Delsarte–Yudin and Cohn–Woo three-point bounds for 13 axes on ℝP² with the frame potential (1 − r²)⁷

N = 13 undirected axes in ℝ³ act as classical particles. Two at an angle θ have the distance r = sin θ. The energy E sums (1 − r²)⁷ over all 78 pairs, and E₀ is its minimum.

Bounds are rounded outwards (lower ones down, upper ones up). The percentages that pairs and triples leave or close come from the printed bounds, and shares of the slack are rounded so that they add up.

With t = cos²θ, a pair has f(t) = t⁷. The zonal polynomials of ℝP² are P₁ = (3t − 1)/2, P₂ = (35t² − 30t + 3)/8, P₃ = (231t³ − 315t² + 105t − 5)/16, P₄ = (6435t⁴ − 12012t³ + 6930t² − 1260t + 35)/128, … By the addition theorem, each structure factor S_k = 1 + (2/13) Σ_pairs P_k(t) is a sum of squares. For h = Σ c_k P_k,
E = 84.5 c₀ − 6.5 h(1) + Σ_pairs (f − h) + 6.5 Σ_(k≥1) c_k S_k,
so E₀ ≥ 84.5 c₀ − 6.5 h(1) if h ≤ f and c₁, c₂, … ≥ 0.

Where should h touch f? The uniform moments are ⟨t^j⟩ = 1/3, 1/5, 1/7, 1/9, … If S₁ to S_m vanished, a particle's 12 partners would have Σ t^j = 13⟨t^j⟩ − 1 = 10/3, 8/5, 6/7, 4/9, … up to j = m. Rule m, the Gauss or Radau quadrature for these sums, puts w partners at each root t of a polynomial. As f's derivatives are nonnegative, its Hermite interpolant there is an h ≤ f. Each has c_k ≥ 0, and proves E₀ ≥ 6.5 Σ w f. The last column is the rule's own 1 + Σ w P_(m+1)(t), which no real configuration can make negative. All entries are calculated from the unrounded t and w.
m | polynomial | t (w) | f(t) | lower bound | S_(m+1)
1 | 18t − 5 | 5/18 (12) | 0.0001276 | 0.009 | −2.9
2 | t(25t − 12) | 0 (5.06), 12/25 (6.94) | 0, 0.005871 | 0.264 | −1.3
3 | 245t² − 150t + 9 | 0.067 (6.71), 0.545 (5.29) | 6.335×10⁻⁹, 0.01425 | 0.489 | 1.1
At m = 4, the rule has a root outside (0, 1). Rule 3 has S₅ = 3.8, S₆ = −1.4, S₇ = 0.95, S₈ = 1.0, S₉ = 1.9. Imposing S_k ≥ 0 up to k = 16 gives 0.5203.

For an explicit h of degree 3, round the nodes to 0.05, 0.05, 0.55, 0.55 (doubled where h is tangent). Calculated unrounded and shown to 5 decimals (or to one digit where that would give 0), f's divided differences are
order 0: 8×10⁻¹⁰, 8×10⁻¹⁰, 0.01522, 0.01522
order 1: 1×10⁻⁷, 0.03045, 0.19376
order 2: 0.0609, 0.32663
order 3: 0.53147
h = 8×10⁻¹⁰ + (1×10⁻⁷)(t − 0.05) + 0.0609(t − 0.05)² + 0.53147(t − 0.05)²(t − 0.55)
= −0.00058 + 0.02447t − 0.28456t² + 0.53147t³
= 0.02659 + 0.10679 P₁ + 0.10061 P₂ + 0.03681 P₃.
Here f − h = (t − 0.05)²(t − 0.55)² f⁽⁴⁾(ξ)/24 ≥ 0, h(1) = 0.2708 and E₀ ≥ 0.48.

Could real particles follow rule 3? Call its shells A, B. The polynomials ℓ_a = Σ ℓ_ak P_k that are 1 on shell a and 0 on the others are 0.443 − 1.3965 P₁, 0.557 + 1.3965 P₁. Sums of their products would be uniform averages, so a pair in shell c, at t, would carry 13 Σ ℓ_ak ℓ_bk P_k(t)/n_k − ℓ_a(1)δ_bc − ℓ_b(1)δ_ac triangles with the other sides a and b, where n_k = 1, 5 counts harmonics. The table uses the unrounded t and ℓ.
ab on c | Gram determinant (best signs) | count
AA on A | 0.833 | 2.436
AB on A | 0.42 | 3.277
BB on A | 0.126 | 2.011
AA on B | 0.42 | 4.16
AB on B | 0.126 | 2.553
BB on B | 0.17 | 1.735
The counts aren't all integers.

For three distinct particles x, y, z let u = x·y, v = x·z, p = y·z − uv and q = (1 − u²)(1 − v²). The zonal polynomials of the azimuths about x become Q₀ = 1, Q₁ = p, Q₂ = 2p² − q, Q₃ = 4p³ − 3pq, Q₄ = 8p⁴ − 8p²q + q², Q₅ = 16p⁵ − 20p³q + 5pq², … Averaged over triples, for i, j of the parity of k, M_k[i, j] = 11⟨u^i v^j Q_k⟩ + ⟨u^(i+j) (1 − u²)^k⟩ is positive semidefinite, by the same addition theorem, and the Gram determinant requires q ≥ p². A semidefinite program adds this up to total degree D, and interval arithmetic verifies its bound.
D | moments | nearest shells t (w) with w > 0.06, uncertified | lower bound | seconds
12 | 33 | 0.03 (3.4), 0.08 (1.5), 0.17 (2.1), 0.55 (5) | no gain | 0.6
16 | 63 | 0.28 (12) | 0.5414 | 0.7
20 | 107 | 0.04 (4.9), 0.2 (2.3), 0.56 (4.8) | 0.5641 | 3.4
24 | 168 | 0.02 (3.4), 0.11 (2.6), 0.26 (1.3), 0.54 (3), 0.6 (1.7) | 0.5693 | 34
At D = 16 and 20 the partners aren't all resolved into sharp shells. Each t is a group's mean, and the rms spread about the means is 0.24 and 0.04.

The best of 1000 numerical descents has, numerically, the point group D2h and 5 kinds of site (4 + 4 + 2 + 2 + 1), with t from 0 to 0.639. Its verified energy gives 0.5693 ≤ E₀ ≤ 0.5960. Pairs alone leave 13% of the upper bound. Triples close 0% of that at D = 12, 27.9% at D = 16, 57.9% at D = 20 and 64.7% at D = 24, leaving 4.5%.

At D = 20 the gain over pairs (uncertified) falls to 95% without M₀, 39% without M₁, 39% without M₂, 39% without M₃, 59% without M₄ and 76% without M₅. It stays above 95% without q ≥ p². These tests don't cover the other constraints. At D = 24, S₁ to S₇ are 0.0050, 0.013, 0.0076, 1.4, 2.5, 0.26, 0.25 in the relaxed optimum and 0.012, 0.012, 0.0051, 1.5, 2.4, 0.15, 0.44 in the trial. On the trial, the certificate's slack comes from M₁ (23%), penalized triangles (20%), M₄ (13%), M₆ (12%), M₅ (12%), M₃ (10%), M₂ (6%) and smaller terms (4%).